33 + 4 unequal charges on the sphere S⁵ with the Riesz repulsion 1/r²

37 classical particles lie on the unit sphere in ℝ⁶: 33 of kind A with charge q = 1 and 4 of kind B with charge q = 2. A pair at chord distance r has the energy qq′ times 1/r². Enclose the lowest total energy E₀.

Bounds are rounded outwards (lower ones down, upper ones up). Unless stated otherwise, gaps come from the printed bounds.

With t = x·y = 1 − r²/2, two unit charges have f(t) = 1/(2 − 2t). The zonal polynomials of S⁵ are P₁ = t, P₂ = (6t² − 1)/5, P₃ = (8t³ − 3t)/5, P₄ = (80t⁴ − 48t² + 3)/35, … By the addition theorem, Σ_ij z_i z_j P_k(t_ij) ≥ 0 for any weights z.

First take z = q. Then any h = Σ c_k P_k ≤ f with c₁, c₂, … ≥ 0 gives E₀ ≥ [1681c₀ − 49h(1)]/2, as Σq = 41 and Σq² = 49. That is the Delsarte–Yudin problem for M = 1681/49 ≈ 34.306 equal particles. If their low multipoles vanished, a particle's partners would have Σ t^j = M⟨t^j⟩ − 1, with the uniform average ⟨t^j⟩, that is −1, 4.7177, −1, 1.1441, −1, … The best h of degree m touches f at the nodes t of their Gauss or Radau rule, with weights w, and proves 24.5 Σ w f. The table uses the unrounded t and w.
m | t (w) | f(t) | lower bound
1 | −0.030 (33.31) | 0.4854 | 396.1
2 | −1 (4.33), 0.115 (28.97) | 0.2500, 0.5650 | 427.6
3 | −0.472 (13.96), 0.289 (19.35) | 0.3397, 0.7029 | 449.35
4 | −1 (0.59), −0.399 (14.95), 0.313 (17.77) | 0.2500, 0.3573, 0.7279 | 451.29

A single h touches f at the same t for all pairs, whatever their charges. Instead give pairs of the kinds a and b their own h_ab = c_ab + Σ G_k[a, b] P_k ≤ f. If the matrices G_k are positive semidefinite, each multipole term T_k = ½ Σ_ij q_i q_j G_k[a_i, a_j] P_k(t_ij) is nonnegative, and E is a constant plus Σ_pairs qq′(f − h_ab) + Σ T_k. A certificate of degree 4, checked in interval arithmetic, is
h_AA = 0.61068 + 0.7357 P₁ + 0.6426 P₂ + 0.4108 P₃ + 0.1431 P₄
h_AB = 0.60024 + 0.686 P₁ + 0.5483 P₂ + 0.2982 P₃ + 0.0751 P₄
h_BB = 0.58921 + 0.64 P₁ + 0.4679 P₂ + 0.2165 P₃ + 0.0395 P₄
The G_k pass an exact positivity test, with determinants 0.00025, 4.0×10⁻⁵, 1.5×10⁻⁵, 1.2×10⁻⁵. The constant is qq′c_ab for each pair, less ½q² Σ_k G_k[a, a] for each particle:
E₀ ≥ 528 × 0.61068 + 264 × 0.60024 + 24 × 0.58921 − 16.5 × 1.9322 − 8 × 1.3639 = 452.25094.

Semidefinite programs give the best certificates. The middle columns are the dual optimum's nearest shell with at least 0.05 partners, as t (partners), and are uncertified.
degree | A around A | A around B | B around B | lower bound | seconds
1 | −0.02 (32) | −0.045 (33) | −0.071 (3) | 396.1 | 0.05
2 | 0.131 (27.84) | 0.088 (28.34) | 0.044 (3) | 427.7 | 0.07
4 | 0.358 (15.41) | 0.239 (22.03) | 0.129 (1.03) | 452.27 | 0.1
5 | 0.357 (15.49) | 0.242 (21.64) | 0.138 (1.12) | 452.28 | 0.1
9 | 0.357 (15.63) | 0.243 (20.79) | 0.136 (1.69) | 452.28 | 0.2
16 | 0.357 (15.63) | 0.243 (20.79) | 0.136 (1.69) | 452.28 | 0.5

The best of 800 numerical descents has its nearest pairs in these ranges (up to four in a row).
pairs | t (partners) | energy of all such pairs
A around A | 0.49 to 0.18 (16), −0.01 (0.36), −0.11 (0.06), −0.18 to −0.62 (14.91) | 301.85
A around B | 0.35 to 0.16 (17), 0.07 (1), −0.38 to −0.4 (8), −0.46 (2) | 137.25
B around B | 0.16 (3) | 14.24
So 452.28 ≤ E₀ ≤ 453.34. Relative to the correlation energy (the 90.67 saved over random positions), the gap is 2.3% with a single h of degree 4, and with matrices 63% at degree 1, 28% at 2, 1.2% at 4, 1.2% at 5, 1.2% at 9 and 1.2% at 16.

From unrounded values, the last gap comes from f − h on AA pairs (47%), T₄ (19%), f − h on AB pairs (15%), T₇ (7%) and other terms, each no larger (12% in all). In the degree-16 certificate, the top eigenvectors of G₁, G₂, …, times the charges, weight a B 1.87, 1.7, 1.44, 1.02 times as much as an A, against the charge ratio 2.